9 repelling beads joined by 13 springs

Classical beads a to i move in a plane. Each of the springs ab, ag, bc, bd, bi, cd, ch, de, ef, eh, fg, fh, fi has the energy r²/2, and each of the 36 pairs of beads adds 1/r, r being their distance. Springs can cross. Enclose the lowest energy E₀.

Bounds are rounded outwards (lower ones down, upper ones up), the best c down, and energies in other dimensions up. Unless stated otherwise, gaps come from the printed bounds.

For any w > 0, 1/r ≥ m(w) − wr²/2 with m = (3/2)w^(1/3), and equality at w = 1/r³. Giving each pair a weight w leaves Σ m(w) plus a quadratic form in the positions, with the matrix Ω = L − L(w), where L is the springs' graph Laplacian and L(w) that of the weights. So Ω ⪰ 0 proves E₀ ≥ Σ m(w).

Equal weights. The degrees are 2, 4, 3, 3, 3, 4, 2, 3, 2, and det(λ − L) = λ(λ − 1)(λ − 3)²(λ − 5)(λ² − 7λ + 9)². Its lowest nonzero root, 1, must cover the eigenvalue 9w of L(w), so w = 0.1111 (rounded down) and E₀ ≥ 25.95.

Paths. There are 13, 19, 4 pairs at graph distances D = 1, 2, 3. Try w = c/D³. By Cauchy–Schwarz a pair's r² is at most D times the sum of r² along a shortest path, so it loads each spring there by c/D², shared equally among such paths. The loads, divided by c, are
ab fg: 1 + 4/4 + 2/9 = 2.2222
bi fi: 1 + 4/4 = 2
bc bd ch de ef fh: 1 + 3/4 + 1/9 = 1.8611
ag: 1 + 2/4 + 2/9 = 1.7222
cd eh: 1 + 1/4 = 1.25
Loads up to 1 keep Ω ⪰ 0, so c ≈ 0.4500. The unrounded c gives m ≈ 1.1495, 0.5747, 0.3832 and E₀ ≥ 27.39. Testing Ω directly allows c = 0.576, for 29.74.

Free weights. E is convex in the Gram matrix of the beads, so its minimum in 8 dimensions is easy to find, and its unrounded distances give the best w, here rounded down.
pairs | D | r | w | m | r in 2D
ab fg | 1 | 1.425 | 0.345 | 1.0520 | 1.53–1.56
ag | 1 | 1.224 | 0.544 | 1.2245 | 1.35
bc bd ef fh | 1 | 1.279 | 0.477 | 1.1720 | 1.04–1.71
bi fi | 1 | 1.309 | 0.445 | 1.1452 | 1.08–1.09
cd eh | 1 | 1.047 | 0.87 | 1.4320 | 0.86–0.88
ch de | 1 | 1.310 | 0.444 | 1.1443 | 1.43
ac ad eg gh | 2 | 2.474 | 0.066 | 0.6062 | 2.42–3.16
af bg | 2 | 2.044 | 0.117 | 0.7336 | 2.23–2.28
ai gi | 2 | 1.848 | 0.158 | 0.8109 | 1.27–1.30
be bh cf df | 2 | 1.984 | 0.128 | 0.7560 | 1.57–2.42
bf | 2 | 1.755 | 0.185 | 0.8547 | 2.00
ce dh | 2 | 1.677 | 0.211 | 0.8930 | 1.09–2.10
ci di ei hi | 2 | 2.049 | 0.116 | 0.7315 | 1.33–2.11
ae ah cg dg | 3 | 2.780 | 0.0465 | 0.5394 | 2.58–3.37
Ω has the diagonal 0.611, 1.698, 0.642, 0.642, 0.642, 1.698, 0.611, 0.642, 0.33, and exact elimination finds only the positive pivots 0.611, 0.996, 0.429, 0.156, 0.008, 0.04, 0.002, 0.002. So E₀ ≥ 31.72. Weights of 14 digits (<0.01 s) give 31.73, and with the best of 150 descents in 2D,
31.73 ≤ E₀ ≤ 32.96.

Relative to the upper bound, the gap is 21% with equal weights, 17% with paths, 9.8% with the best c and 3.7% with free weights. The relaxed optimum spans 4 dimensions (numerically), with Σx² = 8.13, 4.01, 1.54, 1.10 along its principal axes. The trial has Σx² = 11.1, 5.33. Of the gap, from unrounded values, 1.5% is the quadratic form Ω, and the tangents lose 98.5%, led by the rows of bc (16.5%), ce (16.3%) and ai (16.0%). The best energies found in 1D (40.68) and in 3D (31.79) obey the same bound.